Barta's bound for the Heisenberg model on a 15-site fragment of the honeycomb lattice

For 15 spins 1/2, H = Σ Sᵢ·Sⱼ over 17 bonds: 1–2, 2–3, 2–4, 3–5, 4–7, 5–6, 5–8, 6–9, 7–8, 7–10, 8–11, 9–12, 10–13, 11–12, 11–14, 13–14, 13–15. Bound the lowest energy E with total Sᶻ = 3/2, and the step from E to the lowest energy with Sᶻ = 5/2.

Bounds are rounded outwards (lower ones down, upper ones up) unless marked “about”. Errors and the step's range come from the printed bounds.

Rotating the sublattice {2,5,7,9,11,13} by π about z (Marshall) makes every exchange element −1/2, so E ≥ min Hψ/ψ for any ψ > 0 on the 5005 configurations with 6 spins down. By Lieb–Mattis the ground state has spin (9 − 6)/2 = 3/2, so E is its energy. If a counts antiparallel bonds, ψ = 1 has Hψ/ψ = 4.25 − a. As a is at most 17 and averages 17×2×6×9/(15×14) = 306/35, −12.75 ≤ E ≤ −4.492.

Take ψ = tᵃ with t = 1.37. Exchanging an antiparallel bond's spins adds −½t^(the change in a) to the diagonal energy. The worst configuration at each a:
a | configurations | down spins of the worst | Hψ/ψ
17 | 1 | {2,5,7,9,11,13} | −4.25 − ½(4t⁻² + 10t⁻³ + 3t⁻⁴) ≥ −7.686
15 | 4 | {2,5,6,7,11,13} | −3.25 − ½(t² + 2t⁻¹ + 3t⁻² + 7t⁻³ + 2t⁻⁴) ≥ −7.363
14 | 25 | {2,3,7,9,11,13} | −2.75 − ½(t³ + 2 + t⁻¹ + 4t⁻² + 6t⁻³) ≥ −7.633
13 | 79 | {2,5,7,8,9,13} | −2.25 − ½(t⁴ + 1 + 5t⁻¹ + 3t⁻² + 3t⁻³) ≥ −7.719
12 | 260 | {2,5,8,9,10,13} | −1.75 − ½(t² + 2t + 3 + 3t⁻¹ + 2t⁻² + t⁻³) ≥ −7.381
11 | 549 | {1,5,7,8,9,13} | −1.25 − ½(t⁴ + t² + 2t + 1 + 3t⁻¹ + 2t⁻² + t⁻³) ≥ −7.642
10 | 837 | {2,7…11} | −0.75 − ½(t⁴ + t³ + 2t + 1 + 2t⁻¹ + 2t⁻² + t⁻³) ≥ −7.125
9 | 1005 | {2,3,10,11,12,13} | −0.25 − ½(2t³ + 2t² + t + 2 + 2t⁻¹) ≥ −7.114
8 | 916 | {2,3,9,10,12,13} | 0.25 − ½(3t³ + t² + 2t + 2) ≥ −6.916
7 | 710 | {1,5,6,7,8,15} | 0.75 − ½(t⁴ + t³ + 3t² + 2t) ≥ −6.483
6 | 399 | {1,5,6,7,8,10} | 1.25 − ½(t⁴ + 3t³ + 2t²) ≥ −6.246
5 | 165 | {4,6,7,9,10,12} | 1.75 − ½(t⁴ + 4t³) ≥ −5.155
4 | 48 | {2,3,4,5,7,8} | 2.25 − ½(t⁴ + 2t³ + t²) ≥ −3.022
3 | 7 | {1,2,3,4,7,10} | 2.75 − ½(t⁴ + 2t³) ≥ −1.583
So E ≥ −7.719. Raising t worsens the row a = 13, and lowering it a = 17. Numerically, those values of a hold 12% and 20% of the true state's weight.

For comparison, H is the sum of the stars of 2 and 3 bonds around {2,5,7,9,11,13}, with the minima −(2 + 2)/4 and −(3 + 2)/4, so E ≥ −1 − 5×1.25 = −7.25.

The eigenvector certifies −6.76299 ≤ E ≤ −6.76298. Barta's and Rayleigh's bounds, each optimized, with parameters counted after symmetry and errors relative to that upper end:
  tᵃ (1 parameter): −7.714 (14%) and −6.320 (6.6%)
  a factor per bond and site (17 parameters): −7.186 (6.3%) and −6.488 (4.1%)
  + pairs at distance 2 (31 parameters, 0.2 s): −7.086 (4.8%) and −6.642 (1.8%)
  + all pairs (56 parameters, 0.7 s): −6.985 (3.3%) and −6.690 (1.1%)
Rayleigh's best t is about 1.661, and at its unrounded value Barta's bound is about −12.2.

With 5 spins down, such functions give [−6.116, −5.833]. So by them alone the step lies between −6.116 + 6.69 = 0.574 and −5.833 + 6.985 = 1.152. That sector's eigenvector certifies [−5.86530, −5.86529], and the two eigenvectors narrow the difference to [0.89768, 0.8977].